Classical Heisenberg spins on the rectangular lattice, with J₁, J₂, J₃ and J₆

The infinite rectangular lattice consists of the integer points (x, y), with metric R² = x² + 2y². Each site has a classical unit vector S in three dimensions, and H = Σ J Sᵢ·Sⱼ, counting each pair once, with couplings labelled by symmetry class.

class | R² | example | pairs per site
1 | 1 | (0,0) to (1,0) | 1
2 | 2 | (0,0) to (0,1) | 1
3 | 3 | (0,0) to (1,1) | 2
6 | 8 | (0,0) to (0,2) | 1

Bound the ground-state energy per site, E₀, for (J₁, J₂, J₃, J₆) = (2, 1, 1, 1), (8, −2, −1, 1), (6, 2, 1, −1) and (4, 2, 4, 3).

Upper bounds given as decimals are rounded up. Gaps come from the printed bounds.

The Luttinger–Tisza method relaxes |S| = 1 on every site to ⟨|S|²⟩ = 1 on average. The energy is then a quadratic form in Fourier modes, so E₀ ≥ min λ(k), where λ is Λ = ½ Σ J e^(ik·r), summed over the separations r. Here k·r = ux + vy.
Λ = J₁ cos u + J₂ cos v + 2J₃ cos u cos v + J₆ cos 2v

Symmetric points of the zone give:
k₁ = (0°, 0°): J₁ + J₂ + 2J₃ + J₆
k₂ = (180°, 0°): J₂ + J₆ − J₁ − 2J₃
k₃ = (0°, 180°): J₁ − J₂ − 2J₃ + J₆
k₄ = (180°, 180°): 2J₃ + J₆ − J₁ − J₂

For (2, 1, 1, 1), in terms of each class's mean C = ⟨Sᵢ·Sⱼ⟩, the energy per site is E = 2C₁ + C₂ + 2C₃ + C₆ ≥ −6. A squared sum of the spins a, b, c, … of a cluster is never negative, and averaging it over the cluster's symmetry images constrains these means. Brackets give the classes of its pairs.
On the triangle a (0,0), b (1,1), c (0,2) [ab, bc in class 3; ac in 6], L₁ = ⟨|2a + b + 2c|²⟩ = 9 + 8C₃ + 8C₆ ≥ 0.
On the rectangle a (0,0), b (1,0), c (0,1), d (1,1) [ab, cd in 1; ac, bd in 2; ad, bc in 3], ⟨|a + b + c + d|²⟩ = 4 + 4C₁ + 4C₂ + 4C₃, so L₂ = 1 + C₁ + C₂ + C₃ ≥ 0. So E + 25/8 = (1/8)L₁ + L₂ + (1 + C₁) ≥ 0.
In floating point, λ = 6, −2, 0, 0 at the symmetric points. A numerical search suggests the line k = (180°, q). Along it, with t = cos q, λ = 2t² − t − 3, which is least at t = 1/4, where it is −25/8. The least found is −25/8, at k = (180°, 75.5°).
Coplanar spins at azimuth k·r on the site at r, with k = (180°, 75.5°), all at polar angle 90° (as whenever none is given), have C = (−1, 0.2503800, −0.2503800, −0.8746197) and E ≤ −3.1249. So −25/8 ≤ E₀ ≤ −3.1249. Relative to the size of the upper bound, the gaps were 92% (bonds) and 0.0032% (squares, at the level of rounding). The lower bound used only ⟨|S|²⟩ = 1, so it holds for every mode. The uniform mode has eigenvalue 6, so at magnetization M, E ≥ −25/8 + (73/8)M², and a field h ≥ 73/4, which adds −hM, saturates the spins.

For (8, −2, −1, 1), E = 8C₁ − 2C₂ − 2C₃ + C₆ ≥ −13.
On the sites of L₂, ⟨|a + b − c − d|²⟩ = 4 + 4C₁ − 4C₂ − 4C₃, so L₃ = 1 + C₁ − C₂ − C₃ ≥ 0. So E + 9 = 2L₃ + 6(1 + C₁) + (1 + C₆) ≥ 0.
Here λ = 5, −7, 13, −7 at the symmetric points. A numerical search suggests the line k = (2q, q). Along it, with t = cos q, λ = −4t³ + 18t² − 9, which is least at t = 0. The least found is −9, at k = (180°, 90°).
Coplanar spins with k = (180°, 90°) have C = (−1, 0, 0, −1) and E = −9. So E₀ = −9. The gaps were 44% (bonds) and 0 (squares).

For (6, 2, 1, −1), E = 6C₁ + 2C₂ + 2C₃ − C₆ ≥ −11. Better, E + 7 = 2L₂ + 4(1 + C₁) + (1 − C₆) ≥ 0.
Here λ = 9, −7, 1, −7 at the symmetric points. The least found is −7, at k₂ and k₄.
Collinear spins with k = (180°, 0°) have C = (−1, 1, −1, 1) and E = −7. So E₀ = −7. The gaps were 57% (bonds) and 0 (squares).

For (4, 2, 4, 3), E = 4C₁ + 2C₂ + 8C₃ + 3C₆ ≥ −17.
On the sites of L₁, L₄ = ⟨|a + b + c|²⟩ = 3 + 4C₃ + 2C₆ ≥ 0. So E + 17/2 = 2L₂ + (3/2)L₄ + 2(1 + C₁) ≥ 0.
Here λ = 17, −7, −3, 5 at the symmetric points. A numerical search suggests the line k = (180°, q). Along it, with t = cos q, λ = 6t² − 6t − 7, which is least at t = 1/2, where it is −17/2. The least found is −17/2, at k = (180°, 60°).
Coplanar spins with k = (180°, 60°) have C = (−1, 1/2, −1/2, −1/2) and E = −17/2. So E₀ = −17/2. The gaps were 100% (bonds) and 0 (squares).